A Robin wall in a linear-plus-quartic potential

(a) A particle on x > 0, with ψ′(0) = −ψ(0), has H = −d²/dx² + V with V = 2x⁴ + 4x (ħ²/2m = 1). Enclose its lowest energy E₀.
(b) A particle on x > 0, with ψ′(0) = −(3/2)ψ(0), has H = −d²/dx² + V with V = 2x⁴ + 4x (ħ²/2m = 1). Enclose its lowest energy E₀.
(c) A particle on x > 0, with ψ′(0) = −2ψ(0), has H = −d²/dx² + V with V = 2x⁴ + 4x (ħ²/2m = 1). Enclose its lowest energy E₀.

Bounds are rounded outwards (lower ones down, upper ones up). Gaps and percentages come from the rounded numbers as printed.

(a) The energy is ∫(ψ′² + Vψ²) − ψ(0)². Completing the square with any W gives ∫((ψ′ + Wψ)² + Uψ²), with U = V + W′ − W², plus a boundary term. The boundary term is (W(0) − 1)ψ(0)², so W(0) = 1 gives E₀ ≥ inf U.

For W = 1, U = 2x⁴ + 4x − 1, and
  U + 1 = 2x⁴ + 4x ≥ 0
so E₀ ≥ −1.

With W = 1 + ax, inf U is largest near a = 1.52. For W = 1 + 38x/25, U = 2x⁴ + 4x + 38/25 − (1444x²/625 + 76x/25 + 1), and
  U − 13/25 = 2x⁴ − 1444x²/625 + 24x/25 = 2x²(x − 2/3)² + (8/3)x(x − 3/5)² + 4x²/5625 ≥ 0
so E₀ ≥ 13/25 = 0.52.

Upper bound. In this form of the energy a trial state needs no condition at 0. Take ψ = (1 + 2x)φ with φ = e^(−3x), so that ψ′/φ = −6x − 1. Averaging over the normalized φ², ⟨xⁿ⁺¹⟩/⟨xⁿ⟩ = (n + 1)/6, so ⟨x⟩ = 1/6, ⟨x²⟩ = 1/18, ⟨x³⟩ = 1/36, ⟨x⁴⟩ = 1/54, ⟨x⁵⟩ = 5/324 and ⟨x⁶⟩ = 5/324. Then
  norm = ⟨4x² + 4x + 1⟩ = 2/9 + 2/3 + 1 = 17/9
  kinetic = ⟨36x² + 12x + 1⟩ = 2 + 2 + 1 = 5
  potential = ⟨8x⁶ + 8x⁵ + 2x⁴ + 16x³ + 16x² + 4x⟩ = 10/81 + 10/81 + 1/27 + 4/9 + 8/9 + 2/3 = 185/81
Also ψ(0)²/∫φ² = 6, so E₀ ≤ (5 + 185/81 − 6)/(17/9) = 104/153 < 0.680.

Take ψ = (1 + 3x + 14x²/3)φ with φ = e^(−4x), so that ψ′/φ = −56x²/3 − 8x/3 − 1. Averaging over the normalized φ², ⟨xⁿ⁺¹⟩/⟨xⁿ⟩ = (n + 1)/8, so ⟨x⟩ = 1/8, ⟨x²⟩ = 1/32, ⟨x³⟩ = 3/256, ⟨x⁴⟩ = 3/512, ⟨x⁵⟩ = 15/4096, ⟨x⁶⟩ = 45/16384, ⟨x⁷⟩ = 315/131072 and ⟨x⁸⟩ = 315/131072. Then
  norm = ⟨196x⁴/9 + 28x³ + 55x²/3 + 6x + 1⟩ = 49/384 + 21/64 + 55/96 + 3/4 + 1 = 1067/384
  kinetic = ⟨3136x⁴/9 + 896x³/9 + 400x²/9 + 16x/3 + 1⟩ = 49/24 + 7/6 + 25/18 + 2/3 + 1 = 451/72
  potential = ⟨392x⁸/9 + 56x⁷ + 110x⁶/3 + 892x⁵/9 + 114x⁴ + 220x³/3 + 24x² + 4x⟩ = 1715/16384 + 2205/16384 + 825/8192 + 1115/3072 + 171/256 + 55/64 + 3/4 + 1/2 = 85531/24576
Also ψ(0)²/∫φ² = 8, so E₀ ≤ (451/72 + 85531/24576 − 8)/(1067/384) < 0.628.

So 0.520 ≤ E₀ ≤ 0.628, a gap of 6.7% of the height above the sum of min V and the bare contact level (1.61). Numerically (uncertified) E₀ ≈ 0.6144. On the same scale the lower bounds −1.000 and 0.520 miss it by 100% and 5.9%, and the upper bounds 0.680 and 0.628 by 4.1% and 0.84%.

(b) The energy is ∫(ψ′² + Vψ²) − (3/2)ψ(0)². The boundary term is (W(0) − 3/2)ψ(0)², so W(0) = 3/2 gives E₀ ≥ inf U.

For W = 3/2, U = 2x⁴ + 4x − 9/4, and
  U + 9/4 = 2x⁴ + 4x ≥ 0
so E₀ ≥ −9/4 = −2.25.

With W = 3/2 + ax, inf U is largest near a = 1.18. For W = 3/2 + 19x/16, U = 2x⁴ + 4x + 19/16 − (361x²/256 + 57x/16 + 9/4), and
  U + 69/64 = 2x⁴ − 361x²/256 + 7x/16 + 1/64 = (x − 1/2)²(2x² + 2x + 1/16) + 7x²/256 ≥ 0
so E₀ ≥ −69/64 > −1.079.

Upper bound. Take ψ = (1 + 3x/2)φ with φ = e^(−3x), so that ψ′/φ = −9x/2 − 3/2. Averaging over the normalized φ², ⟨xⁿ⁺¹⟩/⟨xⁿ⟩ = (n + 1)/6, so ⟨x⟩ = 1/6, ⟨x²⟩ = 1/18, ⟨x³⟩ = 1/36, ⟨x⁴⟩ = 1/54, ⟨x⁵⟩ = 5/324 and ⟨x⁶⟩ = 5/324. Then
  norm = ⟨9x²/4 + 3x + 1⟩ = 1/8 + 1/2 + 1 = 13/8
  kinetic = ⟨81x²/4 + 27x/2 + 9/4⟩ = 9/8 + 9/4 + 9/4 = 45/8
  potential = ⟨9x⁶/2 + 6x⁵ + 2x⁴ + 9x³ + 12x² + 4x⟩ = 5/72 + 5/54 + 1/27 + 1/4 + 2/3 + 2/3 = 385/216
Also ψ(0)²/∫φ² = 6, so E₀ ≤ (45/8 + 385/216 − 9)/(13/8) = −344/351 < −0.980.

Take ψ = (1 + 5x/2 + 3x²)φ with φ = e^(−4x), so that ψ′/φ = −12x² − 4x − 3/2. Averaging over the normalized φ², ⟨xⁿ⁺¹⟩/⟨xⁿ⟩ = (n + 1)/8, so ⟨x⟩ = 1/8, ⟨x²⟩ = 1/32, ⟨x³⟩ = 3/256, ⟨x⁴⟩ = 3/512, ⟨x⁵⟩ = 15/4096, ⟨x⁶⟩ = 45/16384, ⟨x⁷⟩ = 315/131072 and ⟨x⁸⟩ = 315/131072. Then
  norm = ⟨9x⁴ + 15x³ + 49x²/4 + 5x + 1⟩ = 27/512 + 45/256 + 49/128 + 5/8 + 1 = 1145/512
  kinetic = ⟨144x⁴ + 96x³ + 52x² + 12x + 9/4⟩ = 27/32 + 9/8 + 13/8 + 3/2 + 9/4 = 235/32
  potential = ⟨18x⁸ + 30x⁷ + 49x⁶/2 + 46x⁵ + 62x⁴ + 49x³ + 20x² + 4x⟩ = 2835/65536 + 4725/65536 + 2205/32768 + 345/2048 + 93/256 + 147/256 + 5/8 + 1/2 = 79089/32768
Also ψ(0)²/∫φ² = 8, so E₀ ≤ (235/32 + 79089/32768 − 12)/(1145/512) < −1.002.

So −1.079 ≤ E₀ ≤ −1.002, a gap of 6.2% of the height above the sum of min V and the bare contact level (1.24). Numerically (uncertified) E₀ ≈ −1.0114. On the same scale the lower bounds −2.250 and −1.079 miss it by 100% and 5.5%, and the upper bounds −0.980 and −1.002 by 2.5% and 0.76%.

(c) The energy is ∫(ψ′² + Vψ²) − 2ψ(0)². The boundary term is (W(0) − 2)ψ(0)², so W(0) = 2 gives E₀ ≥ inf U.

For W = 2, U = 2x⁴ + 4x − 4, and
  U + 4 = 2x⁴ + 4x ≥ 0
so E₀ ≥ −4.

With W = 2 + ax, inf U is largest near a = 0.943. For W = 2 + 47x/50, U = 2x⁴ + 4x + 47/50 − (2209x²/2500 + 94x/25 + 4), and
  U + 49/16 = 2x⁴ − 2209x²/2500 + 6x/25 + 1/400 = x(x − 2/5)²(2x + 8/5) + (16/625)(x − 5/16)² + 127x²/2500 ≥ 0
so E₀ ≥ −49/16 > −3.063.

Upper bound. Take ψ = (1 + 4x/3)φ with φ = e^(−10x/3), so that ψ′/φ = −40x/9 − 2. Averaging over the normalized φ², ⟨xⁿ⁺¹⟩/⟨xⁿ⟩ = 3(n + 1)/20, so ⟨x⟩ = 3/20, ⟨x²⟩ = 9/200, ⟨x³⟩ = 81/4000, ⟨x⁴⟩ = 243/20000, ⟨x⁵⟩ = 729/80000 and ⟨x⁶⟩ = 6561/800000. Then
  norm = ⟨16x²/9 + 8x/3 + 1⟩ = 2/25 + 2/5 + 1 = 37/25
  kinetic = ⟨1600x²/81 + 160x/9 + 4⟩ = 8/9 + 8/3 + 4 = 68/9
  potential = ⟨32x⁶/9 + 16x⁵/3 + 2x⁴ + 64x³/9 + 32x²/3 + 4x⟩ = 729/25000 + 243/5000 + 243/10000 + 18/125 + 12/25 + 3/5 = 66303/50000
Also ψ(0)²/∫φ² = 20/3, so E₀ ≤ (68/9 + 66303/50000 − 40/3)/(37/25) < −3.007.

So −3.063 ≤ E₀ ≤ −3.007, a gap of 5.7% of the height above the sum of min V and the bare contact level (0.979). Numerically (uncertified) E₀ ≈ −3.0209. On the same scale the lower bounds −4.000 and −3.063 miss it by 100% and 4.3%, and the upper by 1.4%.